Bosons with attraction between neighbours on the plane of coupled ladders at filling 1

Each site of the infinite plane of coupled ladders (a square lattice whose horizontal bonds are, column by column, rungs and links) holds any number of bosons, n = b†b. A site has 2 leg bonds, 1 rung bond and 1 link bond.
H = −Σ_leg K_ij − ½ Σ_rung K_ij − ¼ Σ_link K_ij − (2/3) Σ_leg n_i n_j − (1/3) Σ_rung n_i n_j − (1/6) Σ_link n_i n_j + Σ u_i, with K_ij = b_i†b_j + h.c. and u = 3n(n − 1).
Bound e, the lowest energy per site at mean density ⟨n⟩ = 1.

Bounds and percentage ranges are rounded outwards (lower ends down, upper ends up). Gaps and other percentages come from the printed numbers.

Anderson's bound writes H as a sum of overlapping cluster Hamiltonians h, each at least its lowest level. Single bonds need no chemical potential here. Each h conserves N = Σ n, so small N can be diagonalized (levels at or near the minimum are rounded down, to certified floors). For the tail of large N, h is bounded by a sum of one-site floors, since ±K_ij ≤ n_i + n_j, and 2n_i n_j ≤ n_i² + n_j².
A leg bond has h = −K₁₂ − (2/3)n₁n₂ + (4/11)(u₁ + u₂). On |1, 1⟩, |2, 0⟩ (symmetrized) it is [−2/3, −2; −2, 24/11]. For N = 0…4 the lowest levels are 0, −1, −1.6978, −1.523, −0.716. For whole n the floor is (25/33)n² − (23/11)n ≥ 2n − 60/11 on each end, so h ≥ 2N − 120/11, which is at least −0.9091 from N = 5 on.
A rung bond has 1/2 times the h of a leg bond.
A link bond has 1/4 times the h of a leg bond.
So e ≥ −1.6978 + 1/2 × (−0.8489) + 1/2 × (−0.4245) ≥ −2.335.

For the star of bonds around a site, let h be 0.58u + 0.07n at the centre, plus the mean of 0.33u + 0.39n − K − (2/3)n n_centre over its 2 leg neighbours, plus 0.07u + 0.13n − 0.25K − (1/6)n n_centre for its rung neighbour, plus 0.02u + 0.13n − 0.125K − (1/12)n n_centre for its link neighbour. For N = 0…8 the lowest levels are 0, −0.635, −1.009, −1.225, −1.316, −1.319, −1.245, −1.104, −0.895, and none is below −0.622 from there to N = 16. For whole n the floor is (769/600)n² − 3.045n ≥ 0.3n − 619/300 on the centre, (197/600)n² − 0.8n ≥ 0.3n − 133/150 on each of 2 tips, (19/150)n² − 0.33n ≥ 0.3n − 113/150 on one tip and (11/600)n² − 0.055n ≥ 0.3n − 103/60 on one tip, so h ≥ 0.3N − 473/75, which is at least −1.2067 from N = 17 on. The stars add up to H with u replaced by u + 0.72n, so e ≥ −0.72 − 1.319 ≥ −2.039.

Trial states bound e from above. The best Gutzwiller product of one-site states that was found has probabilities P(0), P(1), … ≈ 0.187, 0.637, 0.167, 0.009, <0.001, … with |⟨b⟩| = 0.88. From its unrounded amplitudes, on-site energy 1.1799, neighbours' interaction −0.9167 and hopping −2.1178 give e ≤ −1.854. Products of clusters of 2 sites, holding 1/2 of the leg bonds, give −1.873. Those of 4 sites, holding 3/4 of the leg bonds, give −1.886.

In the table, a cluster's bonds first have equal weights within a class, each with its share of its ends. Then each u, n, K_ij and n_i n_j gets its own weight. The chemical potential is optimized for every entry. Sectors up to the listed N are certified one by one, on symmetric states, which hold the lowest level by Perron–Frobenius. Gaps from the reweighted bounds to −1.886 are relative to T = 2.11, the size of the hopping energy in the cluster product.
clusters | sites | N ≤ | states in the largest sector | e ≥ (equal) | e ≥ (reweighted) | gap | seconds
bonds | 2, 2, 2 | 24 | 13 | −2.335 | −2.335 | 21% | 0.3
4-rings | 4, 4 | 10 | 76 | −2.121 | −2.117 | 11% | 0.2
stars | 5 | 16 | 2685 | −2.048 | −2.039 | 7.3% | 3
two 4-rings on one bond | 6, 6, 6 | 23 | 49140 | −2.042 | −2.019 | 6.3% | 59

For the two 4-rings on one bond, leaving the weights of n, of u or of the bonds unoptimized gives −2.019, −2.034 or −2.040. With all weights free, also making equivalent sites agree on every P(n) up to n = 4 adds nothing visible. Thus −2.019 ≤ e ≤ −1.886, and the Gutzwiller bound is too high by 1.5% to 7.9% of T.

With the hopping scaled by s, using reweighted stars:
s | e ≥ | Gutzwiller e ≤ | its largest |⟨b⟩|
1/4 | −0.971 (limited by the tail) | −0.916 | 0
1/2 | −1.171 (limited by the tail) | −0.989 | 0.61
3/4 | −1.544 (limited by the tail) | −1.359 | 0.81
5/4 | −2.598 | −2.406 | 0.91
3/2 | −3.193 | −2.991 | 0.93
2 | −4.438 | −4.219 | 0.95
As e is concave in s, the true hopping energy at s = 1 is at least (−4.438 + 1.886)/1 = −2.552 and at most (−1.886 + 1.171)/0.5 = −1.43.